A quantum Hall bilayer at total filling 1 of graphene's N = 2 Landau level, with softened Coulomb repulsion

Spin-polarized electrons, half in each of two infinite planes, are confined to graphene's N = 2 Landau level, at total filling ν = 1, with no tunnelling. Lengths are in magnetic lengths ℓ, and energies in e²/ℓ. The Coulomb law is softened over a length 1.5. The pair potential is v(r) = 1/√(r² + 2.25), with transform v̂(k) = 2π exp(−1.5k)/k. The level's form factor is F = 1 − (3/4)x + (1/16)x², with x = k². Between the layers it is v_o = v(√(r² + d²)), for separations d = 0.2, 0.6 and 3. We bound ε, the least interaction energy per particle less the uniform mean field, in this projected model.

Bounds are rounded outwards: lower ones down, and upper ones (the trial states' energies) up. Gaps and percentages come from the printed numbers.

A particle has on average aₘ ≥ 0 partners of relative angular momentum m in its own layer, and bₘ ≥ 0 in the other. The guiding centres Rⱼ have three nonnegative structure factors s = ⟨|Σⱼσⱼ exp(ik·Rⱼ)|²⟩/N, averaged over angles. In s₊, σ = 1 and the mean density's peak is removed; in s₋, σ = ±1 by layer; and in sₓ, σ flips the layer. With [f] = ∫s f exp(−x/2) dx, x = k² and Laguerre's Lₘ(x),

aₘ = 1 − 2(−1)ᵐ + ([Lₘ]₊ + [Lₘ]₋)/2, bₘ = 1 + ([Lₘ]₊ − [Lₘ]₋)/2, [Lₘ]ₓ = (−1)ᵐ(2 − bₘ).

The last relation holds because swapping a pair's labels is, by the statistics, swapping its positions. Likewise aₘ = 0 for even m. With U_± = F²(v̂ ± v̂_o)/(8π), ε = ε₀ + ([U₊]₊ + [U₋]₋)/2, where ε₀ = −½∫(U₊ + U₋) exp(−x/2) dx = −0.1847539, rounded down. Since s ≥ 0, any W ≤ U has [W] ≤ [U], and any Y ≥ 0 has [Y] ≥ 0. A certificate is a W whose moment the constraints bound from below. Interval arithmetic proves each inequality for all x > 0.

d = 0.2. No short certificate was found that gains much.

d = 0.6. No short certificate was found that gains much.

d = 3. No short certificate was found that gains much.

Upper bounds come from Hartree–Fock states. In a coherent one every electron is in the layers' even superposition, and in a staggered one each layer has its own shifted copy of the pattern.

State | d = 0.2 | d = 0.6 | d = 3
coherent uniform occupation | −0.184391 | −0.18168 | −0.1514
staggered stripes | −0.179064 (period 15.1) | −0.17440 (period 8.3) | −0.1719 (period 5.8)
staggered triangular Wigner crystal | −0.172604 | −0.17252 | −0.1721
staggered square Wigner crystal | −0.173145 | −0.17300 | −0.1723
staggered square crystal of 2-particle bubbles | −0.174136 | −0.17414 | −0.1741

Optimized lower bounds follow, first from the pair constraints up to a given m, and last with one group of them left out.

Constraints | d = 0.2 | d = 0.6 | d = 3 | Time
s ≥ 0 alone | −0.184754 | −0.18476 | −0.1848 | –
m ≤ 1 | −0.184754 | −0.18476 | −0.1848 | 0.06 s
m ≤ 3 | −0.184754 | −0.18476 | −0.1848 | 0.09 s
m ≤ 5 | −0.184753 | −0.18475 | −0.1848 | 0.1 s
m ≤ 7 | −0.184751 | −0.18474 | −0.1847 | 0.2 s
m ≤ 11 | −0.184751 | −0.18474 | −0.1847 | 0.3 s
m ≤ 15 | −0.184751 | −0.18473 | −0.1847 | 0.4 s
m ≤ 19 | −0.184751 | −0.18473 | −0.1847 | 0.6 s
m ≤ 19 without the statistics' zeros | −0.184751 | −0.18474 | −0.1848 | –
m ≤ 18 without aₘ ≥ 0 | −0.184754 | −0.18476 | −0.1848 | –
m ≤ 19 without bₘ ≥ 0 | −0.184751 | −0.18473 | −0.1847 | –
m ≤ 19 without sₓ ≥ 0 | −0.184751 | −0.18473 | −0.1847 | –

With gaps relative to the best trial energy:
At d = 0.2, −0.184751 ≤ ε ≤ −0.184391 (0.20%).
At d = 0.6, −0.18473 ≤ ε ≤ −0.18168 (1.7%).
At d = 3, −0.1847 ≤ ε ≤ −0.1741 (6.1%), so the coherent uniform state (Halperin's 111) isn't the ground state.